Spectral gap of a quantum graph with eleven vertices and 16 wires

The wires are AB, AC, AD, BE, BK, CD, CF, CH, DE, EH, FG, FI, GI, GJ, HJ, IJ of length 1. The Hamiltonian is −d²/dx², with ψ continuous and outgoing slopes that add up to zero at each vertex, so λ₁ = 0. Bound the gap λ₂. Does an extra wire raise it or lower it?

Bounds are rounded outwards (lower ones down, upper ones up). Percentages and ratios come from the printed bounds.

Cutting BK disconnects the graph, so rearrangement compares it only with an interval of the same length 16 (Nicaise): λ₂ ≥ π²/256 ≥ 0.0385.

From above, take ψ linear on each wire, with A = 7, B = 10, C = 2, D = 6, E = 6, F = −7, G = −10, H = 0, I = −10, J = −8, K = 12.

wire | ℓ | ∫ψ′² | ∫ψ | ∫ψ²
AB | 1 | 9 | 17/2 | 73
AC | 1 | 25 | 9/2 | 67/3
AD | 1 | 1 | 13/2 | 127/3
BE | 1 | 16 | 8 | 196/3
BK | 1 | 4 | 11 | 364/3
CD | 1 | 16 | 4 | 52/3
CF | 1 | 81 | −5/2 | 13
CH | 1 | 4 | 1 | 4/3
DE | 1 | 0 | 6 | 36
EH | 1 | 36 | 3 | 12
FG | 1 | 9 | −17/2 | 73
FI | 1 | 9 | −17/2 | 73
GI | 1 | 0 | −10 | 100
GJ | 1 | 4 | −9 | 244/3
HJ | 1 | 64 | −4 | 64/3
IJ | 1 | 4 | −9 | 244/3
all | 16 | 282 | 1 | 834

With its mean removed, λ₂ ≤ 282/(834 − 1²/16) = 4512/13343 ≤ 0.3382.

On all such functions, ∫ψ′² − 0.33∫ψ² has the diagonal (2.67, 2.67, 3.56, 2.67, 2.67, 2.67, 2.67, 2.67, 2.67, 2.67, 0.89) and the off-diagonals −1.055 for ℓ = 1. Of its pivots 2.67, 2.25, 3.07, 1.39, 0.858, 1.71, 2.02, −3.21, 1.72, 2.34, 0.042, one is negative, so these functions' gap exceeds 0.33. The rest of a general ψ vanishes at the vertices, adds its energy without a cross term, and costs at least π². By Cauchy–Schwarz, 1/λ₂ ≤ 1/0.33 + 1/π², so λ₂ ≥ 0.3193. Dividing the wires into equal elements, the same two arguments give:

length | nodes | lower | upper | width/upper | time
1 | 11 | 0.326 | 0.338 | 3.6% | 1 ms
1/2 | 27 | 0.3277 | 0.3306 | 0.88% | 2 ms
1/4 | 59 | 0.32814 | 0.32883 | 0.21% | 3 ms
1/8 | 123 | 0.32823 | 0.32841 | 0.055% | 10 ms

On a wire of length ℓ, a solution of energy k² is fixed by its end values, which allows an exact count. The number of levels below k² is Σ⌊kℓ/π⌋ plus the number of negative Gaussian pivots of the vertex matrix with diagonal Σ cot kℓ and off-diagonals −1/sin kℓ.

Here every kℓ is below π, so only the pivots count.

k | pivots, A to K | count
0.57294 | 4.65, 3.92, 5.33, 2.40, 1.43, 2.88, 3.47, −6.67, 2.91, 3.78, 4.5×10⁻⁵ | 1
0.57295 | 4.65, 3.92, 5.33, 2.40, 1.43, 2.88, 3.47, −6.67, 2.91, 3.78, −8.1×10⁻⁵ | 2

The count alone gives 0.328260 ≤ λ₂ ≤ 0.328272, and its lower bound is 8.5 times the first one.

An extra wire adds both a connection and some length. The same count is repeated for four of the 55 pairs of vertices, starting where the trial ψ differs most.

added | ℓ | trial ψ at its vertices | new λ₂ ≥ | new λ₂ ≤ | change of midpoint
GK | 1 | −10, 12 | 0.51753 | 0.51754 | +58%
GK | 3 | −10, 12 | 0.41153 | 0.41154 | +25%
GK | 8 | −10, 12 | 0.15383 | 0.15384 | −53%
AJ | 1 | 7, −8 | 0.47061 | 0.47062 | +43%
AJ | 3 | 7, −8 | 0.37828 | 0.37829 | +15%
AJ | 8 | 7, −8 | 0.18966 | 0.18967 | −42%
CF | 1 | 2, −7 | 0.38258 | 0.38260 | +17%
CF | 3 | 2, −7 | 0.33601 | 0.33602 | +2.4%
CF | 8 | 2, −7 | 0.17816 | 0.17817 | −46%
CE | 1 | 2, 6 | 0.33599 | 0.33600 | +2.4%
CE | 3 | 2, 6 | 0.31330 | 0.31331 | −4.6%
CE | 8 | 2, 6 | 0.17584 | 0.17585 | −46%

Among these, the largest rise is 58%, for GK of length 1, and the largest fall is 53%, for GK of length 8.